Counting the bound states of the well (1 + r²)/(1 + r)⁸

In the continuum in three dimensions, H = −∇² + V(r) (ħ = 1, mass ½), with V(r) = −5000(1 + r²)/(1 + r)⁸. For E = 0, −300 and −1000, limit the number N(ℓ) of levels below E with angular momentum ℓ, and the total Σ(2ℓ + 1)N(ℓ).

Limits and their constants are rounded outwards to the digits shown (lower ones down, upper ones up), before being turned into whole counts. The tables' limits and the percentages come from the printed numbers.

In t = ln r, N(ℓ) counts the levels of −d²/dt² − q below −λ², where λ = ℓ + ½ and q = r²(E − V). At E = 0, q = 5000r²(1 + r²)/(1 + r)⁸, which peaks at r ≈ 0.40. As q ≤ 62.89 ≤ 8.5², only ℓ ≤ 7 can count (Hardy). Each nodal interval needs its own share of ∫q₊^p dt, where q₊ = max(q, 0) (Bargmann for p = 1, otherwise Glaser–Martin–Grosse–Thirring):
∫q₊ dt = 3250/21 ≈ 154.76, times 1/2, gives N ≤ 77.39/λ
∫q₊² dt = 60625000/9009 ≈ 6729.4, times 3/16, gives N ≤ 1262/λ³
∫q₊⁴ dt ≈ 1.8558×10⁷, times 945/8192, gives N ≤ 2141000/λ⁷
∫√q₊ dt ≈ 28.695, times 2/π, gives N ≤ 18.27, as V is monotonic (Calogero–Cohn)
Solvable wells in t, with y ∝ r^b, give both limits. Pöschl and Teller's c + Ay/(1 + y)² has ⌈(√(A + b²/4) − 2√(λ² − c))/b − ½⌉ levels. A negative count means none. Interval arithmetic proves:
(a) Aimed at ℓ = 5, y = (r/0.4)^(5/4) allows q ≥ −24.07 + 344y/(1 + y)², so N ≥ ⌈14.346 − 8√(λ² + 24.07)/5⌉.
(b) Aimed at ℓ = 0, y = (r/0.38)^(3/2) allows q ≥ −3.73 + 256y/(1 + y)², so N ≥ ⌈10.178 − 4√(λ² + 3.73)/3⌉.
(c) Aimed at ℓ = 0, y = (r/0.4)^(3/2) allows q ≤ 256y/(1 + y)², so N ≤ ⌈10.179 − 4λ/3⌉.
The table has the three integral limits that depend on λ, which are to be rounded down, and the lettered ones, which are to be rounded up. Then come the range that all the limits prove, Calogero and Cohn's included, and the true N from a validated node count.
ℓ | p=1 | p=2 | p=4 | (a) | (b) | (c) | proved | N
0 | 154.8 | 10100 | 275000000 | 6.45 | 7.51 | 9.52 | 8–10 | 9
1 | 51.6 | 374 | 126000 | 6.13 | 6.91 | 8.18 | 7–9 | 8
2 | 30.96 | 80.8 | 3510 | 5.53 | 5.96 | 6.85 | 6–7 | 7
3 | 22.2 | 29.5 | 333 | 4.70 | 4.84 | 5.52 | 5–6 | 6
4 | 17.2 | 13.9 | 57.3 | 3.69 | 3.64 | 4.18 | 4–5 | 4
5 | 14.1 | 7.59 | 14.1 | 2.55 | 2.40 | 2.85 | 3 | 3
6 | 11.91 | 4.60 | 4.37 | 1.31 | 1.13 | 1.52 | 2 | 2
7 | 10.4 | 2.992 | 1.61 | 0.006 | −0.15 | 0.18 | 1 | 1
The total, 220, is bracketed by 8 + 21 + 30 + 35 + 36 + 33 + 26 + 15 = 204 and 10 + 27 + 35 + 42 + 45 + 33 + 26 + 15 = 233. For ℓ ≤ 7, Bargmann alone allows 1211, and all the integrals 549. Numerically, as λ rises from ½, N drops at λ ≈ 0.7741, 1.7792, 2.7030, 3.5753, 4.4114, 5.2215, 6.0125, 6.7898 and 7.5573. These have Σλ ≈ 38.8241 and Σλ³ ≈ 1261.74, which are 50% and 99.98% of their Lieb–Thirring limits, 77.39 and 1262.

At E = −300, q = 100r²(−3 + 50/(1 + r)⁸ + 50r²/(1 + r)⁸), which peaks at r ≈ 0.23 and vanishes at 0.455. As q ≤ 37.29 ≤ 6.5², only ℓ ≤ 5 can count. The integrals are about 57.016, 1496.0, 1473600 and 13.564, so N ≤ 28.51/λ, 280.5/λ³, 170000/λ⁷ and 8.64.
Morse's c + A(2y − y²) has ⌈(√A − √(λ² − c))/|b| − ½⌉ levels.
(a) Aimed at ℓ = 4, y = r/0.23 allows q ≥ −14.93 + 52(2y − y²), so N ≥ ⌈6.711 − √(λ² + 14.93)⌉.
(b) Aimed at ℓ = 0, y = (r/0.25)^(5/4) allows q ≥ −1.78 + 37(2y − y²), so N ≥ ⌈4.366 − 4√(λ² + 1.78)/5⌉.
(c) Aimed at ℓ = 4, y = (r/0.21)³ allows q ≤ 9.71 + 124y/(1 + y)², so N ≤ ⌈3.246 − 2√(λ² − 9.71)/3⌉ for λ² > 9.71.
(d) Aimed at ℓ = 0, y = (r/0.2)² allows q ≤ 0.05 + 160y/(1 + y)², so N ≤ ⌈5.845 − √(λ² − 0.05)⌉.
ℓ | p=1 | p=2 | p=4 | (a) | (b) | (c) | (d) | proved | N
0 | 57.1 | 2250 | 21800000 | 2.81 | 3.22 | none | 5.40 | 4–6 | 4
1 | 19.1 | 83.2 | 9950 | 2.56 | 2.76 | none | 4.37 | 3–5 | 3
2 | 11.5 | 17.96 | 279 | 2.10 | 2.09 | none | 3.36 | 3–4 | 3
3 | 8.15 | 6.55 | 26.5 | 1.49 | 1.36 | 2.19 | 2.36 | 2–3 | 2
4 | 6.34 | 3.08 | 4.55 | 0.77 | 0.61 | 1.09 | 1.36 | 1–2 | 1
5 | 5.19 | 1.69 | 1.12 | −0.02 | −0.17 | 0.23 | 0.35 | 0–1 | 1
The total, 62, is bracketed by 4 + 9 + 15 + 14 + 9 = 51 and 6 + 15 + 20 + 21 + 18 + 11 = 91.

At E = −1000, q = 1000r²(−1 + 5/(1 + r)⁸ + 5r²/(1 + r)⁸), which peaks at r ≈ 0.14 and vanishes at 0.231. As q ≤ 15.47 ≤ 4.5², only ℓ ≤ 3 can count. The integrals are about 20.592, 220.004, 36852 and 7.8033, so N ≤ 10.30/λ, 41.26/λ³, 4252/λ⁷ and 4.97.
(a) Aimed at ℓ = 2, y = (r/0.13)^(5/4) allows q ≥ −4.08 + 19(2y − y²), so N ≥ ⌈2.987 − 4√(λ² + 4.08)/5⌉.
(b) Aimed at ℓ = 0, y = (r/0.14)^(3/2) allows q ≥ −0.28 + 15(2y − y²), so N ≥ ⌈2.081 − 2√(λ² + 0.28)/3⌉.
(c) Aimed at ℓ = 2, y = (r/0.12)³ allows q ≤ 2.26 + 60y/(1 + y)², so N ≤ ⌈2.130 − 2√(λ² − 2.26)/3⌉ for λ² > 2.26.
(d) Aimed at ℓ = 0, y = (r/0.098)^(5/2) allows q ≤ 0.09 + 84y/(1 + y)², so N ≤ ⌈3.200 − 4√(λ² − 0.09)/5⌉.
ℓ | p=1 | p=2 | p=4 | (a) | (b) | (c) | (d) | proved | N
0 | 20.6 | 331 | 545000 | 1.32 | 1.59 | none | 2.88 | 2–3 | 2
1 | 6.87 | 12.3 | 249 | 0.97 | 1.02 | none | 2.03 | 2–3 | 2
2 | 4.12 | 2.65 | 6.97 | 0.41 | 0.37 | 0.80 | 1.22 | 1 | 1
3 | 2.95 | 0.97 | 0.67 | −0.25 | −0.28 | 0.03 | 0.42 | 0 | 0
The total, 13, is bracketed by 2 + 6 + 5 = 13 and 3 + 9 + 5 = 17.